Local energies of the XY chain in a transverse field

Each site n ∈ ℤ has a spin ½, with Pauli matrices Xₙ, Yₙ, Zₙ, and

H = Σₙ [−XₙXₙ₊₁ − 0.25 YₙYₙ₊₁ − 0.75 Zₙ].

Bound the ground-state energy per site, e, by Barta's inequality with Jastrow functions.

Bounds are rounded outwards (lower ones down, upper ones and ⟨H⟩ up), but a fraction's decimal after ≈ is rounded to the nearest. Gaps come from the printed bounds.

No off-diagonal element in the z basis is positive. The ground state is then nonnegative, so for any ψ > 0, e is an average of the local energy Hψ/ψ per site over configurations, and at least its minimum.

For ψ = 1 the local energy is −1.5 on the repeated pattern ↑, 0 on ↓, −1.25 on ↑↓, −4/3 on ↑↑↓ and −1.375 on ↑↑↑↓, and a search of all patterns finds nothing lower than −1.5.

For ψ = Πₙ u^((1/2) Zₙ), lowering Zₙ and lowering Zₙ₊₁ multiplies ψ by u⁻²; lowering Zₙ and raising Zₙ₊₁, by 1.

pattern | local energy | at u = 3/2
↑ | −0.75 − 0.75u⁻² | −1.0833
↓ | 0.75 − 0.75u² | −0.9375
↑↓ | −1.25 | −1.2500
↑↑↓ | −13/12 − 0.25u⁻² | −1.1944
↑↑↑↓ | −1 − 0.375u⁻² | −1.1667

Each piece of the local energy depends on at most two consecutive spins, so a configuration is a path through overlapping words, and the lowest is a cycle. The table shows a few, including the lowest from a search of them all, the pattern ↑↓, so e ≥ −1.25. In units of 1/48, the pieces that depend on a word's last spin and on none later add up to −52 on ↑↑, −24 on ↑↓, −96 on ↓↑, −45 on ↓↓. With V equal to 0 on ↑, −36 on ↓, adding V(word without its first spin) − V(word without its last) brings each to −60 or more.

For ψ = Πₙ u^((1/2) Zₙ) v^((1/2) ZₙZₙ₊₁), lowering Zₙ and lowering Zₙ₊₁ multiplies ψ by u⁻² v^(−Zₙ₋₁ − Zₙ₊₂); lowering Zₙ and raising Zₙ₊₁, by v^(−Zₙ₋₁ + Zₙ₊₂).

pattern | local energy | at u = 16/11, v = 10/11
↑ | −0.75 − 0.75u⁻²v⁻² | −1.1789
↓ | 0.75 − 0.75u²v⁻² | −1.1700
↑↓ | −1.25v² | −1.0331
↑↑↓ | −13/12 − 0.25u⁻²v² | −1.1810
↑↑↑↓ | −1 − 0.375u⁻² | −1.1772

With words of four spins, the search finds no cycle below the pattern ↑↑↓, so e ≥ −907/768 ≈ −1.1810.

A matrix-product state of bond dimension 8 gives e ≤ −1.14407. Each row below optimizes one factor for every product of z components of its type. The factors printed above were simplified, so a row of the same type can do better. A gap is the distance to −1.14407 as a fraction of |e| ≈ 1.14407.

products | factors | e ≥ | gap | some lowest patterns | ⟨H⟩ in ψ | time
one site | 1 | −1.25 | 9.3% | ↑, ↑↓ | −1.10999 | 0.01 s
pairs, distance ≤ 1 | 2 | −1.1805 | 3.2% | ↑, ↓, ↑↑↓ | −1.1405 | 0.01 s
pairs, distance ≤ 2 | 3 | −1.170 | 2.3% | ↓, ↑↑↓, ↑↑↑↓ | −1.14323 | 0.01 s
pairs, distance ≤ 3 | 4 | −1.164 | 1.7% | ↓, ↑↓, ↑↑↓ | −1.14331 | 0.02 s
pairs, distance ≤ 4 | 5 | −1.163 | 1.7% | ↑↑↑↓, ↑↑↑↑↓, ↑↑↓↑↓ | −1.14349 | 0.02 s
pairs, distance ≤ 5 | 6 | −1.163 | 1.7% | ↑↑↑↓, ↑↑↑↑↓, ↑↑↓↑↓ | −1.14348 | 0.04 s
pairs, distance ≤ 6 | 7 | −1.163 | 1.7% | ↑↑↓, ↑↑↑↓, ↑↑↑↑↓ | not computed | 0.2 s
degree ≤ 4, distance ≤ 4 | 15 | −1.1453 | 0.11% | ↓, ↑↓↓, ↑↑↑↑↓ | −1.14407 | 0.1 s
degree ≤ 4, distance ≤ 5 | 26 | −1.14462 | 0.048% | ↑, ↑↑↑↓, ↑↓↑↓↓ | −1.14407 | 0.5 s

So local energies and that state give −1.14462 ≤ e ≤ −1.14407. The lower bound comes from the optimized factors of the row “degree ≤ 4, distance ≤ 5”, by a separate certificate that is not printed. For comparison, locally translation-invariant density matrices on seven spins give e ≥ −1.14445 (0.5 s), a gap of 0.00038, which is 1.4 times narrower than the 0.00055 of local energies. Altogether, with those density matrices, −1.14445 ≤ e ≤ −1.14407.